Casimir bounds for a Heisenberg magnet in a field on an infinite decorated chain of three sites per cell

Site i has spin sᵢ and spin vector Sᵢ (ħ = 1). H is the sum of h over all shifts of the site numbers by multiples of 3. Enclose the ground-state energy per cell, e₀, for
  h = 5S₁·S₂ + 4S₁·S₃ + S₁·S₄ + 4S₂·S₆ + S₃·S₅ + 4S₃·S₆ − 17(S₁ᶻ + S₂ᶻ + S₃ᶻ), with spin 1/2 on sites 1 and 3; 5/2 on site 2

Bounds are rounded outwards (lower ones down, upper ones up). Percentages come from the rounded numbers as printed.

Giving each term its own lowest eigenvalue, e₀ ≥ −335/4. Larger blocks can do better, and the addition of angular momenta solves some of them. Translates of a term count as the same term.

If the spins of two groups of sites add up to p ≥ q, the scalar product of their spin vectors is at least −q(p + 1). Two groups of sites whose spins add up to p and q have, at total spin S, a scalar product of at least [S(S+1) − p(p+1) − q(q+1)]/2. When a block's field μ equals one of its allowed values of S, S(S+1)/2 − μS is least there. Allowing single bonds to take shares of the field, write h as the sum of the left sides in
  S₄·S₁ − (S₁ + S₄)ᶻ ≥ (2 − 2·(3/4))/2 − 1 = −3/4
  (4/3)S₁·S₂ ≥ −(4/3)·(1/2)·(7/2) = −7/3
  (11/3)[S₁·S₂ − 3(S₁ + S₂)ᶻ] ≥ (11/3)[(12 − 3/4 − 35/4)/2 − 9] = −341/12
  4[S₁·S₃ − (S₁ + S₃)ᶻ] ≥ 4[(2 − 2·(3/4))/2 − 1] = −3
  S₅·S₃ − 3(S₃ + S₅)ᶻ ≥ (12 − 35/4 − 3/4)/2 − 9 = −31/4
  3S₂·S₆ ≥ −3·(1/2)·(7/2) = −21/4
  S₂·S₆ − 3(S₂ + S₆)ᶻ ≥ −31/4
  (1/2)S₆·S₃ ≥ −(1/2)·(1/2)·(3/2) = −3/8
  (7/2)[S₆·S₃ − (S₃ + S₆)ᶻ] ≥ (7/2)[(2 − 2·(3/4))/2 − 1] = −21/8
The shared terms add up: −1·2 − (11/3)·3 − 4 = −17 for S₁ᶻ; 4/3 + 11/3 = 5 for S₁·S₂; −(11/3)·3 − 1·3 − 1·3 = −17 for S₂ᶻ; −4 − 1·3 − 1·3 − (7/2)·2 = −17 for S₃ᶻ; 3 + 1 = 4 for S₂·S₆; 1/2 + 7/2 = 4 for S₃·S₆. So e₀ ≥ −233/4 = −58.25.

Allowing stars (a site with some of its neighbours), write h as the sum of the left sides in
  (3/2)[S₁·S₂ − 3(S₁ + S₂)ᶻ] ≥ (3/2)[(12 − 3/4 − 35/4)/2 − 9] = −93/8
  (3/2)[S₁·S₃ − (S₁ + S₃)ᶻ] ≥ (3/2)[(2 − 2·(3/4))/2 − 1] = −9/8
  (1/2)[S₂·S₆ − 3(S₂ + S₆)ᶻ] ≥ (1/2)[(12 − 35/4 − 3/4)/2 − 9] = −31/8
  (1/2)S₄·(S₁ + S₆ + S₇) ≥ −(1/2)·(1/2)·(5/2) = −5/8
  (3/4)[S₂·(S₁ + S₆) − (5/2)(S₁ + S₂ + S₆)ᶻ] ≥ (3/4)[(35/4 − 35/4 − 2)/2 − 25/4] = −87/16
  (7/4)[S₂·(S₁ + S₆) − (7/2)(S₁ + S₂ + S₆)ᶻ] ≥ (7/4)[(63/4 − 35/4 − 2)/2 − 49/4] = −273/16
  S₅·(S₃ + S₄ + S₉) − 3(S₃ + S₄ + S₅ + S₉)ᶻ ≥ (12 − 35/4 − 15/4)/2 − 9 = −37/4
  2S₆·(S₃ + S₄ + S₉) ≥ −2·(1/2)·(5/2) = −5/2
Here 3/2 + 3/4 + 7/4 + 1 = 5 for S₁·S₂; −(3/2)·3 − 3/2 − (3/4)·(5/2) − (7/4)·(7/2) − 1·3 = −17 for S₁ᶻ; −(3/2)·3 − (1/2)·3 − (3/4)·(5/2) − (7/4)·(7/2) − 1·3 = −17 for S₂ᶻ; 3/2 + 1/2 + 2 = 4 for S₁·S₃; −3/2 − (1/2)·3 − (3/4)·(5/2) − (7/4)·(7/2) − 1·6 = −17 for S₃ᶻ; 1/2 + 3/4 + 7/4 + 1 = 4 for S₂·S₆; (1/2)·2 = 1 for S₁·S₄; 2·2 = 4 for S₃·S₆. So e₀ ≥ −103/2 = −51.5.

Allowing bipartite blocks (two groups with every bond between them), write h as the sum of the left sides in
  (11/6)[S₁·S₂ − 3(S₁ + S₂)ᶻ] ≥ (11/6)[(12 − 3/4 − 35/4)/2 − 9] = −341/24
  (1/2)[S₁·S₃ − (S₁ + S₃)ᶻ] ≥ (1/2)[(2 − 2·(3/4))/2 − 1] = −3/8
  (5/6)[S₂·S₆ − 3(S₂ + S₆)ᶻ] ≥ (5/6)[(12 − 35/4 − 3/4)/2 − 9] = −155/24
  (19/12)[S₂·(S₁ + S₆) − (5/2)(S₁ + S₂ + S₆)ᶻ] ≥ (19/12)[(35/4 − 35/4 − 2)/2 − 25/4] = −551/48
  (7/12)[S₂·(S₁ + S₆) − (7/2)(S₁ + S₂ + S₆)ᶻ] ≥ (7/12)[(63/4 − 35/4 − 2)/2 − 49/4] = −91/16
  S₅·(S₃ + S₄ + S₉) − 3(S₃ + S₄ + S₅ + S₉)ᶻ ≥ −37/4
  (3/2)S₆·(S₃ + S₄ + S₉) ≥ −(3/2)·(1/2)·(5/2) = −15/8
  (S₁ + S₆)·(S₃ + S₄) − (S₁ + S₃ + S₄ + S₆)ᶻ ≥ (2 − 2·2)/2 − 1 = −2
Here 11/6 + 19/12 + 7/12 + 1 = 5 for S₁·S₂; −(11/6)·3 − 1/2 − (19/12)·(5/2) − (7/12)·(7/2) − 1·3 − 1·2 = −17 for S₁ᶻ; −(11/6)·3 − (5/6)·3 − (19/12)·(5/2) − (7/12)·(7/2) − 1·3 = −17 for S₂ᶻ; 1/2 + 3/2 + 1·2 = 4 for S₁·S₃; −1/2 − (5/6)·3 − (19/12)·(5/2) − (7/12)·(7/2) − 1·6 − 1·2 = −17 for S₃ᶻ; 5/6 + 19/12 + 7/12 + 1 = 4 for S₂·S₆; (3/2)·2 + 1 = 4 for S₃·S₆. So e₀ ≥ −154/3 ≥ −51.3334.

For an upper bound, take the state, repeated every six sites, with
  S₂ + S₃ + S₄ (spin 7/2) and S₁ + S₆ (spin 1) coupled to spin 7/2 up, with scalar product −1 and ⟨S₁ᶻ⟩ = ⟨S₆ᶻ⟩ = 1/9, ⟨S₂ᶻ⟩ = 295/126, ⟨S₃ᶻ⟩ = ⟨S₄ᶻ⟩ = 59/126
  S₅ᶻ = 5/2
In a group of sites at its largest spin p, Sᵢ acts as sᵢ/p times the group's spin, and an inner bond gives sᵢsⱼ. The moments follow from a rule: if spins p and q are coupled to total spin S with Sᶻ = S, the first has the mean z component [S(S+1) + p(p+1) − q(q+1)]/(2S + 2). A bond between separate factors of the state gives ⟨Sᵢᶻ⟩⟨Sⱼᶻ⟩. Two cells give e₀ ≤ [5·(−5/14) + 4·(−1/14) − 1/14 + 4·(−5/14) + (59/126)·(5/2) + 4·(−1/14) + 5·(59/126)·(5/2) + 4·(−1/14) + (59/126)·(1/9) + 4·(5/2)·(59/126) + (1/9)·(295/126) + 4·(1/9)·(59/126) − 17·6]/2 ≤ −46.9581.

Hence −51.3334 ≤ e₀ ≤ −46.9581, a gap of 9.3% of the trial energy's depth below the spectrum's mean (at 0).